One hole at infinite repulsion on a graph of eight sites and eleven bonds

Seven electrons, at most one to a site, move with the hopping T for each spin, whose one-particle matrix is also called T. For this Hamiltonian H, enclose the lowest eigenvalue E₀, and compare it with the fully polarized states, for
  (a) T = (2c₁†c₂ + c₁†c₃ + c₂†c₃ + 2c₃†c₄ + 2c₄†c₅ + 2c₄†c₆ + c₄†c₇ + c₅†c₇ + c₆†c₇ + c₆†c₈ + c₇†c₈ + h.c.)
  (b) T = (c₁†c₂ + c₁†c₃ + c₂†c₃ + c₃†c₄ + 2c₄†c₅ + c₄†c₆ + c₄†c₇ + 2c₅†c₇ + c₆†c₇ + c₆†c₈ + 2c₇†c₈ + h.c.)
  (c) T = (c₁†c₂ + c₁†c₃ + c₂†c₃ + c₃†c₄ + c₄†c₅ + c₄†c₆ + c₄†c₇ + c₅†c₇ + c₆†c₇ + c₆†c₈ + c₇†c₈ + h.c.)

Bounds are rounded outwards (lower ones down, upper ones up). Percentages come from the rounded numbers as printed.

(a) Split a state by the hole's site. Each hop maps one part unitarily onto another, so by Cauchy–Schwarz the energy is at least that of one particle whose amplitudes are the parts' norms, with every hopping negative (Nagaoka). For a positive vector, the least ratio of image to vector bounds that matrix from below. The negative hoppings map (7, 7, 15, 25, 15, 17, 15, 8) to (−29, −29, −64, −109, −65, −73, −65, −32), so E₀ ≥ −4.36.

Among polarized electrons the hole moves with −T. Here −T already has only negative hoppings, so a polarized state is a ground state. The amplitudes (2, 2, 4, 7, 4, 5, 4, 2) go to (−8, −8, −18, −30, −18, −20, −18, −9), and ⟨H⟩ = −576/134 = −288/67 ≤ −4.2985.

Hence −4.36 ≤ E₀ ≤ −4.2985, a gap of 1.4% of the trial energy's depth below the spectrum's mean (at 0). Numerically (uncertified) E₀ ≈ −4.3070, so the lower bound has 86% of the slack.

(b) The negative hoppings map (2, 2, 6, 19, 20, 13, 23, 14) to (−8, −8, −23, −82, −84, −56, −100, −59), so E₀ ≥ −100/23 ≥ −4.3479.

Here −T already has only negative hoppings, so a polarized state is a ground state. The amplitudes (0, 0, 1, 4, 4, 3, 5, 3) go to (−1, −1, −4, −17, −18, −12, −21, −13), and ⟨H⟩ = −324/76 = −81/19 ≤ −4.2631.

Hence −4.3479 ≤ E₀ ≤ −4.2631, a gap of 2.0% of the trial energy's depth below the spectrum's mean (at 0). Numerically E₀ ≈ −4.2764, so the lower bound has 84% of the slack.

(c) The negative hoppings map (6, 6, 12, 24, 16, 21, 25, 15) to (−18, −18, −36, −74, −49, −64, −76, −46), so E₀ ≥ −37/12 ≥ −3.0834.

Here −T already has only negative hoppings, so a polarized state is a ground state. The amplitudes (2, 2, 4, 8, 5, 7, 8, 5) go to (−6, −6, −12, −24, −16, −21, −25, −15), and ⟨H⟩ = −766/251 ≤ −3.0517.

Hence −3.0834 ≤ E₀ ≤ −3.0517, a gap of 1.0% of the trial energy's depth below the spectrum's mean (at 0). Numerically E₀ ≈ −3.0537, so the lower bound has 94% of the slack.